The ground-state spin of Fe₆Cu₂ as a gyroelongated triangular bipyramid

Sites 1…6 are Fe³⁺ (s = 5/2); sites 7, 8 are Cu²⁺ (s = 1/2). H = Σ J Sᵢ·Sⱼ over 18 bonds (model values, cm⁻¹):
J = 40 on 1–2, 1–3, 2–3, 4–5, 4–6, 5–6
J = 30 on 1–4, 1–5, 2–5, 2–6, 3–4, 3–6
J = 20 on 1–7, 2–7, 3–7, 4–8, 5–8, 6–8
Without diagonalizing, which total spin from 0 to 16 has the least energy E(S)? M is the total Sᶻ.

Bounds are rounded outwards (lower ones down, upper ones up) unless marked “about”. Differences and the percentage come from the printed bounds.

Lieb–Mattis fails on the loop 1–2–3–1, with its 3 antiferromagnetic bonds. A best collinear state turns 2, 3, 4, 5 down and frustrates 1–7, 2–3, 2–5, 3–4, 4–5, 6–8, for an energy −2775 + 2×925 = −925 and |M| = 4. Others tie with it at |M| = 0.

S(A) sums the spins on the sites A, and a ⊗ b → c gives the sizes of two spins and of their sum. In a coupled state Sᵢ acts as gᵢS(A) (projection theorem), with g = 1 at first. Joining A to B adds the energy K times the product S(A)·S(B), where K = Σ J gᵢgⱼ over the bonds between them:
  Align S(1,6) to 5: g = 1/2.
  Align S(2,4) to 5: g = 1/2.
  Align S(3,5) to 5: g = 1/2.
  S(2,4) with S(3,5), 5 ⊗ 5 → 5: product (30 − 30 − 30)/2 = −15, K = 2×40×(1/2)×(1/2) + 2×30×(1/2)×(1/2) = 35, energy −525; g scales by 1/2 and 1/2.
  S₇ with S₈, 1/2 ⊗ 1/2 → 0: product (0 − 0.75 − 0.75)/2 = −0.75, K = 0, energy 0.
  S(1,6) with S(2,3,4,5), 5 ⊗ 5 → 0: product (0 − 30 − 30)/2 = −30, K = 4×40×(1/4)×(1/2) + 4×30×(1/4)×(1/2) = 35, energy −1050.
So min E ≤ −525 − 1050 = −1575, with S = 0. A matrix-product state certifies E(0) ≤ −1584.8. Any sector with a lower bound above that is out.

Split H − 115M into solvable pieces, whose minima add up to a lower bound. M′ is a piece's own M:
  2.5 S(1,2,3)² − 7.5M′ is least at spin 1/2: 2.5×0.75 − 7.5×(1/2) = −1.875; likewise S(4,5,6)²
  7.5 S(1,2,5)² − 22.5M′ is least at spin 1/2: 7.5×0.75 − 22.5×(1/2) = −5.625; likewise S(1,3,4)², S(1,4,5)², S(2,3,6)², S(2,5,6)² and S(3,4,6)²
  10 S(1,2,3,7)² − 40M′ is least at spin 1: 10×2 − 40×1 = −20; likewise S(4,5,6,8)²
Bonds in several pieces get their full J: 20 + 15 + 5 = 40 on 1–2; 2×15 = 30 on 1–4 (and bonds equivalent by symmetry). The pieces' fields total 40 + 3×22.5 + 7.5 = 115 on 1…6; 40 on 7, 8. The field missing on single spins costs at most 2×75×(1/2) = 75. Subtract the squares' s(s+1) terms, 1852.5. The sum is −2×1.875 − 6×5.625 − 2×20 − 75 − 1852.5 = −2005, so at M = S, E(S) ≥ −2005 + 115S. That reaches −1584.8 at S ≈ 3.65, and excludes S ≥ 4.

A moment bound minimizes ⟨H⟩ requiring only ⟨O†O⟩ ≥ 0 for spin polynomials O of a given degree (at degree 3, scalars and vectors on connected sites), and that S² acts as S(S+1) in the moments used. Optimality adds two facts about a sector's lowest state: ⟨[H, Sᵢ·Sⱼ×Sₖ]⟩ = 0, and ⟨[O, [H, O]]⟩ ≥ 0 for O = Σ c Sᵢ·Sⱼ. Certified bounds on E(S) (costs are for S = 0), with a dash where one wasn't run:
S | multiplets | degree 1 (6 moments, <0.1 s) ≥ | degree 2 (50, <0.1 s) ≥ | + optimality (50, 0.1 s) ≥ | + degree 3 (295, 1 s) ≥ | trial ≤
0 | 426 | −1847.6 | −1588.2 | −1587.1 | −1584.9 | −1584.8
1 | 1216 | −1841.4 | −1582.7 | −1582.1 | −1580.3 | −1580.1
2 | 1840 | −1816.1 | −1537.2 | – | – | –
3 | 2234 | −1755.1 | −1456.7 | – | – | –
The spins not listed are already excluded.

Degree 1 removes none; degree 2 removes S = 1, 2 and 3. E(0) is enclosed to 0.1 cm⁻¹ (0.0063% of 1584.8). So the ground state has S = 0. The lowest level of another spin lies between −1580.3 + 1584.8 = 4.5 and −1580.1 + 1584.9 = 4.8 cm⁻¹ higher. In H − hM, no higher spin crosses before h = 4.5 cm⁻¹, about 4.8 T at g = 2 (0.9337 cm⁻¹ per tesla).

Uncertified, symmetrized ⟨Sᵢ·Sⱼ⟩ at S = 0 in the last relaxation (trial state in brackets), for one bond of each symmetry class: −3.82 (−3.82) on 1–2, −3.64 (−3.64) on 1–4, −0.12 (−0.11) on 1–7.